How low can the lattice energy of rigid-ion MnZnF₄ be, over all crystal structures?

Ions are modelled as classical hard spheres with central point charges: Mn²⁺ of radius 0.85 Å, Zn²⁺ of radius 0.6 Å and F⁻ of radius 1.35 Å. Two ions that don't overlap have the energy Z_i Z_j/r, with r in Å, so the unit is e²/(4πε₀ Å), about 14.4 eV. The radii only define a model, which needn't reproduce a real compound. Bound E₀, the infimum of the Ewald energy per formula unit over all periodic arrangements with the composition MnZnF₄, at any density and with any cell.

Bounds are rounded outwards (lower ones down, upper ones up), and the separate crystals' energies up. Gaps come from the printed bounds, as does the final percentage saved, which is rounded up.

Onsager spreads each charge over its ion's surface. By Newton's theorem no pair energy changes, and the total with the self-energies Z²/(2R) is a nonnegative field energy. So E₀ ≥ −(4/0.85 + 4/0.6 + 4/1.35)/2 ≈ −(4.7059 + 6.6667 + 2.963)/2 ≥ −7.17. Shells of like sign may overlap, since that only lowers their repulsion. So the cations' shells can grow by δ if the anions' shrink by δ. The best δ solves 4/(0.85 + δ)² + 4/(0.6 + δ)² = 4/(1.35 − δ)², and δ = 0.5 gives E₀ ≥ −(4/1.35 + 4/1.1 + 4/0.85)/2 ≈ −(2.963 + 3.6364 + 4.7059)/2 ≥ −5.66.

The contact distances are Mn–Mn 1.7, Mn–Zn 1.45, Mn–F 2.2, Zn–Zn 1.2, Zn–F 1.95, F–F 2.7, and the radius ratios are 0.63 and 0.44. Each structure type (or its antitype) below has its free parameters tuned within a range and is shrunk until ions touch. Only the nearest shells are listed.
type | F around Mn | F around Zn | touching, to 0.5% | volume (Å³) | E, at most
zircon (c/a = 1.02) | 4 at 2.20, 4 at 2.57 | 4 at 1.95, 8 at 3.79 | Mn–F, Zn–F, F–F | 88.9 | −4.407
TlAlF₄ (c/a = 1.69) | 8 at 3.08, 8 at 3.84 | 6 at 1.95, 16 at 4.36–4.37 | Zn–F, F–F | 101 | −4.059
The first is I4₁/amd (origin choice 1) with a = 7.034 and c/a = 1.022, Mn at (0, 0, 0), Zn at (0, 0, 1/2), F at (0, 0.192, 0.304). Separate crystals, MnF₂ (rutile type, −2.186) + ZnF₂ (rutile type, −2.444), give −4.630, which is lower.
The zircon type lies 1.253 above the better smearing bound. No shells overlap in it, so all of that is field energy.

More generally, replace each pair energy by a smooth h_ij(r) that is no larger beyond contact. If the matrix of Fourier transforms ĥ_ij(k) is positive semidefinite, the sum of h over all pairs and self-pairs is a sum of squares over k, so E₀ ≥ −[h_MnMn(0) + h_ZnZn(0) + 4h_FF(0)]/2. A semidefinite program takes h_ij as a Gaussian-smoothed pair energy plus a polynomial in r² times a Gaussian, and interval arithmetic verifies it. Its dual is the relaxed optimum, a set of neighbour shells (uncertified, and counted only above 0.02 neighbours) that no crystal need have. Gaps are relative to the best lattice energy found.
method | F touching Mn | F touching Zn | h_MnMn(0), h_ZnZn(0), h_FF(0) | lower bound | gap | seconds (per Gaussian width)
ionic radii | – | – | 4.706, 6.667, 0.741 | −7.17 | 55% | –
shifted radii | – | – | 2.963, 3.636, 1.176 | −5.66 | 22% | –
degree 3 | 8.88 | 8.01 | 2.2956, 2.6916, 1.2456 | −4.985 | 7.7% | 0.96
degree 7 | 7.08 | 7.67 | 2.3011, 2.6986, 1.1754 | −4.851 | 4.8% | 3.1
degree 15 | 7.08 | 7.48 | 2.314, 2.711, 1.163 | −4.839 | 4.5% | 3.7
degree 23 | 7.08 | 7.48 | 2.315, 2.712, 1.162 | −4.838 | 4.5% | 7.0
So −4.838 ≤ E₀ ≤ −4.630.

nearest shells | relaxed optimum | zircon type
Mn around Mn | 3.36 at 3.75, 13.4 at 5.88 | 4 at 3.95, 8 at 6.14
Zn around Mn | 8.49 at 3.50, 6.21 at 5.62 | 2 at 3.59, 4 at 3.95
F around Mn | 7.08 at 2.20, 13.7 at 3.81 | 4 at 2.20, 4 at 2.57
Zn around Zn | 6.01 at 3.26, 0.23 at 3.95 | 4 at 3.95, 8 at 6.14
F around Zn | 7.48 at 1.95, 15.8 at 3.54 | 4 at 1.95, 8 at 3.79
F around F | 11.9 at 2.70, 12.2 at 4.08 | 2 at 2.70, 4 at 3.12
Without the hard cores between like charges, the bound falls to −5.061, and the optimum has F–F pairs at 2.26.

So forming MnZnF₄ from the separate crystals above can save at most 4.5% of their lattice energy.